From DQ towards DQG, one inequality at a time: nitrous acid (HONO), (4e, 4o)

The model geometry is planar Cs, with these bond lengths in Å: N–O1 1.34; N–O2 1.18; O1–H 0.98. Angles: O2–N–O1 114°, H–O1–N 106°. Dihedral: H–O1–N–O2 0°. H is the Coulomb Hamiltonian of 4 electrons in the 4 natural orbitals of a ¹A′ CASSCF/def2-SVP solution, with 10 inner orbitals (9 a′, 1 a″) kept full. This finite model is defined by its integrals in double precision, and its lower bounds say nothing about the continuum.

Orbitals (Cs labels; main atomic weights):
1 (a′): σ(N–O2); O2 2p 55%, N 2p 38%
2 (a″): π(N–O2); O2 2p 62%, N 2p 36%
3 (a″): π*(N–O2); N 2p 55%, O2 2p 37%
4 (a′): σ*(N–O2); N 2p 33%, O2 2p 30%, N 2s 17%

The determinant Φ with occupations |2200⟩ lies at −204.4728 hartree. E is H's lowest singlet eigenvalue, in millihartree (mEh) from there, and −E will be called the correlation energy. Starting from the DQ lower bound, how much does each short violated inequality of type G buy?

Energy bounds are rounded outwards (lower ones down, upper ones up). The gaps and percentages that follow come from the printed numbers.

⟨H⟩ is linear in the one- and two-electron density matrices (the moments), so its minimum under conditions that every state obeys is a lower bound, here certified in interval arithmetic. The minimizing moments are called the optimum. With annihilators a, occupations n = a†a and their total N, ⟨B†B⟩ ≥ 0 for any linear combination B of monomials aa (D), a†a† (Q) or a†a (G). The moments are spin-invariant, and obey the sum rules ⟨X(N − 4)⟩ = ⟨XS_z⟩ = 0 for X = 1 or a†a.

Full CI (12 ¹A′ functions) gives a state Ψ with the leading weights |2200⟩ 0.951, |2020⟩ 0.030, |1111⟩ 0.013, |0202⟩ 0.0049, |0022⟩ 0.00057, |2002⟩ 0.00022 and occupations 1.976, 1.925, 0.075, 0.024. Ψ proves E ≤ −88.55 and is numerically exact, so a lower bound's gap to that is its own slack. DQ gives E ≥ −286.8, a gap of 224% of the correlation energy, and DQG gives E ≥ −90.82 (2.6%, in 0.02 s). Each step below finds a few monomials that expose a violation in the last optimum, imposes the condition on all their combinations (a small block of its matrix), and minimizes again. Progress is given as a share of the way from DQ to DQG. Moments are uncertified, and those of the DQ optimum include the occupations 1.860, 1.860, 0.140, 0.140.

Step 1. The optimum violates G on orbitals 1 [σ(N–O2)], 2 [π(N–O2)], 3 [π*(N–O2)] and 4 [σ*(N–O2)]. Take B₁ = a†₄↓a₁↓, B₂ = a†₃↑a₂↑ and B₃ = a†₁↑a₄↑.
rounded mean of | Ψ | DQ
B₁†B₁ = n₁↓(1−n₄↓) = n₁↓ − n₁↓n₄↓ | 0.987 | 0.930
B₂†B₂ = n₂↑(1−n₃↑) = n₂↑ − n₂↑n₃↑ | 0.962 | 0.930
B₃†B₃ = (1−n₁↑)n₄↑ = n₄↑ − n₁↑n₄↑ | 0.012 | 0.070
B₁†B₂ = a†₁↓a₄↓a†₃↑a₂↑ = −a†₁↓a†₃↑a₄↓a₂↑ | 0.011 | 0.000
B₁†B₃ = a†₁↓a₄↓a†₁↑a₄↑ = a†₁↑a†₁↓a₄↓a₄↑ | −0.072 | −0.256
B₂†B₃ = a†₂↑a₃↑a†₁↑a₄↑ = −a†₁↑a†₂↑a₄↑a₃↑ | −0.044 | −0.255
For B = B₁ + B₂ + 3B₃, the last column gives ⟨B†B⟩ = 0.930 + 0.930 + 9×0.070 + 2×0.000 − 6×0.256 − 6×0.255 = −0.576, against 1.383 in Ψ. Then E ≥ −243.9, up by 42.9, and 22% of the way.

Step 2. The optimum violates G on orbitals 1 [σ(N–O2)] and 2 [π(N–O2)]. For B = a†₁↑a₂↓, B†B = (1−n₁↑)n₂↓ = n₂↓ − n₁↑n₂↓ has the mean 0.007 in Ψ, but −0.030 in that optimum. Then E ≥ −235.6, up by 8.3, and 26% of the way.

Step 3. The optimum violates G on orbitals 1 [σ(N–O2)], 2 [π(N–O2)], 3 [π*(N–O2)] and 4 [σ*(N–O2)]. Take B₁ = a†₃↓a₂↓, B₂ = a†₂↑a₃↑ and B₃ = a†₁↑a₄↑.
rounded mean of | Ψ | after step 2
B₁†B₁ = n₂↓(1−n₃↓) = n₂↓ − n₂↓n₃↓ | 0.962 | 0.898
B₂†B₂ = (1−n₂↑)n₃↑ = n₃↑ − n₂↑n₃↑ | 0.037 | 0.102
B₃†B₃ = (1−n₁↑)n₄↑ = n₄↑ − n₁↑n₄↑ | 0.012 | 0.058
B₁†B₂ = a†₂↓a₃↓a†₂↑a₃↑ = a†₂↑a†₂↓a₃↓a₃↑ | −0.171 | −0.235
B₁†B₃ = a†₂↓a₃↓a†₁↑a₄↑ = −a†₁↑a†₂↓a₄↑a₃↓ | −0.064 | −0.224
B₂†B₃ = a†₃↑a₂↑a†₁↑a₄↑ = −a†₁↑a†₃↑a₄↑a₂↑ | 0.016 | −0.038
For B = B₁ + 2B₂ + 2B₃, the last column gives ⟨B†B⟩ = 0.898 + 4×0.102 + 4×0.058 − 4×0.235 − 4×0.224 − 8×0.038 = −0.602, against 0.346 in Ψ. Then E ≥ −200.0, up by 35.6, and 44% of the way.

Step 4. The optimum violates G on orbitals 1 [σ(N–O2)], 2 [π(N–O2)], 3 [π*(N–O2)] and 4 [σ*(N–O2)]. Take B₁ = a†₄↓a₃↓ and B₂ = a†₁↑a₂↑.
rounded mean of | Ψ | after step 3
B₁†B₁ = n₃↓(1−n₄↓) = n₃↓ − n₃↓n₄↓ | 0.035 | 0.013
B₂†B₂ = (1−n₁↑)n₂↑ = n₂↑ − n₁↑n₂↑ | 0.010 | 0.002
B₁†B₂ = a†₃↓a₄↓a†₁↑a₂↑ = a†₁↑a†₃↓a₄↓a₂↑ | −0.005 | −0.057
In the last column the cross term's size exceeds the Cauchy–Schwarz limit √(0.013×0.002) = 0.005. For B = B₁ + B₂, ⟨B†B⟩ = 0.013 + 0.002 − 2×0.057 = −0.099, against 0.035 in Ψ. Then E ≥ −187.9, up by 12.1, and 50% of the way.

Step 5. The optimum violates G on orbitals 1 [σ(N–O2)], 2 [π(N–O2)], 3 [π*(N–O2)] and 4 [σ*(N–O2)]. Take B₁ = a†₄↑a₂↓ and B₂ = a†₁↑a₃↓.
rounded mean of | Ψ | after step 4
B₁†B₁ = n₂↓(1−n₄↑) = n₂↓ − n₂↓n₄↑ | 0.955 | 0.934
B₂†B₂ = (1−n₁↑)n₃↓ = n₃↓ − n₁↑n₃↓ | 0.005 | 0.023
B₁†B₂ = a†₂↓a₄↑a†₁↑a₃↓ = a†₁↑a†₂↓a₄↑a₃↓ | 0.064 | 0.204
In the last column the cross term's size exceeds the Cauchy–Schwarz limit √(0.934×0.023) = 0.147. For B = B₁ − 4B₂, ⟨B†B⟩ = 0.934 + 16×0.023 − 8×0.204 = −0.330, against 0.523 in Ψ. Then E ≥ −181.1, up by 6.8, and 54% of the way.

Step 6. The optimum violates G on orbitals 1 [σ(N–O2)] and 2 [π(N–O2)]. Take B₁ = a†₂↑a₁↓ and B₂ = a†₁↑a₂↓.
rounded mean of | Ψ | after step 5
B₁†B₁ = n₁↓(1−n₂↑) = n₁↓ − n₁↓n₂↑ | 0.032 | 0.006
B₂†B₂ = (1−n₁↑)n₂↓ = n₂↓ − n₁↑n₂↓ | 0.007 | 0.006
B₁†B₂ = a†₁↓a₂↑a†₁↑a₂↓ = −a†₁↑a†₁↓a₂↓a₂↑ | −0.003 | −0.031
In the last column the cross term's size exceeds the Cauchy–Schwarz limit √(0.006×0.006) = 0.006. For B = B₁ + B₂, ⟨B†B⟩ = 0.006 + 0.006 − 2×0.031 = −0.050, against 0.033 in Ψ. Then E ≥ −180.3, up by 0.8, and 54% of the way.

Step 7. The optimum violates G on orbitals 1 [σ(N–O2)], 2 [π(N–O2)], 3 [π*(N–O2)] and 4 [σ*(N–O2)]. Take B₁ = a†₃↑a₂↑, B₂ = a†₃↓a₂↓ and B₃ = a†₁↑a₄↑.
rounded mean of | Ψ | after step 6
B₁†B₁ = n₂↑(1−n₃↑) = n₂↑ − n₂↑n₃↑ | 0.962 | 0.954
B₂†B₂ = n₂↓(1−n₃↓) = n₂↓ − n₂↓n₃↓ | 0.962 | 0.954
B₃†B₃ = (1−n₁↑)n₄↑ = n₄↑ − n₁↑n₄↑ | 0.012 | 0.046
B₁†B₂ = a†₂↑a₃↑a†₃↓a₂↓ = −a†₂↑a†₃↓a₃↑a₂↓ | 0.006 | 0.001
B₁†B₃ = a†₂↑a₃↑a†₁↑a₄↑ = −a†₁↑a†₂↑a₄↑a₃↑ | −0.044 | −0.158
B₂†B₃ = a†₂↓a₃↓a†₁↑a₄↑ = −a†₁↑a†₂↓a₄↑a₃↓ | −0.064 | −0.181
For B = B₁ + B₂ + 5B₃, the last column gives ⟨B†B⟩ = 0.954 + 0.954 + 25×0.046 + 2×0.001 − 10×0.158 − 10×0.181 = −0.330, against 1.156 in Ψ. Then E ≥ −174.8, up by 5.5, and 57% of the way.

Step 8. The optimum violates G on orbitals 1 [σ(N–O2)], 2 [π(N–O2)], 3 [π*(N–O2)] and 4 [σ*(N–O2)]. Take B₁ = a†₄↓a₁↓, B₂ = a†₃↓a₂↓ and B₃ = a†₂↑a₃↑.
rounded mean of | Ψ | after step 7
B₁†B₁ = n₁↓(1−n₄↓) = n₁↓ − n₁↓n₄↓ | 0.987 | 0.955
B₂†B₂ = n₂↓(1−n₃↓) = n₂↓ − n₂↓n₃↓ | 0.962 | 0.952
B₃†B₃ = (1−n₂↑)n₃↑ = n₃↑ − n₂↑n₃↑ | 0.037 | 0.048
B₁†B₂ = a†₁↓a₄↓a†₃↓a₂↓ = −a†₁↓a†₃↓a₄↓a₂↓ | 0.016 | 0.013
B₁†B₃ = a†₁↓a₄↓a†₂↑a₃↑ = −a†₁↓a†₂↑a₄↓a₃↑ | −0.064 | −0.162
B₂†B₃ = a†₂↓a₃↓a†₂↑a₃↑ = a†₂↑a†₂↓a₃↓a₃↑ | −0.171 | −0.175
For B = B₁ + B₂ + 5B₃, the last column gives ⟨B†B⟩ = 0.955 + 0.952 + 25×0.048 + 2×0.013 − 10×0.162 − 10×0.175 = −0.237, against 0.556 in Ψ. Then E ≥ −173.4, up by 1.4, and 58% of the way.

Step 9. The optimum violates G on orbitals 1 [σ(N–O2)], 2 [π(N–O2)], 3 [π*(N–O2)] and 4 [σ*(N–O2)]. Take B₁ = a†₃↑a₂↑, B₂ = a†₂↓a₃↓ and B₃ = a†₁↑a₄↑.
rounded mean of | Ψ | after step 8
B₁†B₁ = n₂↑(1−n₃↑) = n₂↑ − n₂↑n₃↑ | 0.962 | 0.946
B₂†B₂ = (1−n₂↓)n₃↓ = n₃↓ − n₂↓n₃↓ | 0.037 | 0.054
B₃†B₃ = (1−n₁↑)n₄↑ = n₄↑ − n₁↑n₄↑ | 0.012 | 0.045
B₁†B₂ = a†₂↑a₃↑a†₂↓a₃↓ = a†₂↑a†₂↓a₃↓a₃↑ | −0.171 | −0.167
B₁†B₃ = a†₂↑a₃↑a†₁↑a₄↑ = −a†₁↑a†₂↑a₄↑a₃↑ | −0.044 | −0.138
B₂†B₃ = a†₃↓a₂↓a†₁↑a₄↑ = −a†₁↑a†₃↓a₄↑a₂↓ | 0.011 | −0.013
For B = B₁ + 3B₂ + 3B₃, the last column gives ⟨B†B⟩ = 0.946 + 9×0.054 + 9×0.045 − 6×0.167 − 6×0.138 − 18×0.013 = −0.227, against 0.311 in Ψ. Then E ≥ −171.3, up by 2.1, and 59% of the way.

Step 10. The optimum violates G on orbitals 1 [σ(N–O2)], 2 [π(N–O2)], 3 [π*(N–O2)] and 4 [σ*(N–O2)]. Take B₁ = a†₄↓a₁↓, B₂ = a†₃↓a₂↓ and B₃ = a†₁↑a₄↑.
rounded mean of | Ψ | after step 9
B₁†B₁ = n₁↓(1−n₄↓) = n₁↓ − n₁↓n₄↓ | 0.987 | 0.955
B₂†B₂ = n₂↓(1−n₃↓) = n₂↓ − n₂↓n₃↓ | 0.962 | 0.947
B₃†B₃ = (1−n₁↑)n₄↑ = n₄↑ − n₁↑n₄↑ | 0.012 | 0.045
B₁†B₂ = a†₁↓a₄↓a†₃↓a₂↓ = −a†₁↓a†₃↓a₄↓a₂↓ | 0.016 | 0.006
B₁†B₃ = a†₁↓a₄↓a†₁↑a₄↑ = a†₁↑a†₁↓a₄↓a₄↑ | −0.072 | −0.165
B₂†B₃ = a†₂↓a₃↓a†₁↑a₄↑ = −a†₁↑a†₂↓a₄↑a₃↓ | −0.064 | −0.165
For B = B₁ + B₂ + 5B₃, the last column gives ⟨B†B⟩ = 0.955 + 0.947 + 25×0.045 + 2×0.006 − 10×0.165 − 10×0.165 = −0.261, against 0.921 in Ψ. Then E ≥ −161.1, up by 10.2, and 64% of the way.

Some later steps, taken in the same way:
step | type | the block's lowest eigenvalue | E ≥ | of the way | gap over −E
15 | G | −0.0027 | −160.1 | 65% | 81%
20 | G | −0.00020 | −160.0 | 65% | 81%
23 | G | −0.000036 | −160.0 | 65% | 81%

At step 10, withdrawing the block of step 1, 2, 3, 4, 5, 6, 7, 8, 9 or 10 would cost 0.2, under 0.1, 3.8, under 0.1, 0.5, 0.9, 6.9, 0.8, 11.7 or 10.2 mEh. After step 23 the search finds nothing more to add. After step 23, the whole matrix still has an eigenvalue of −0.13 in G.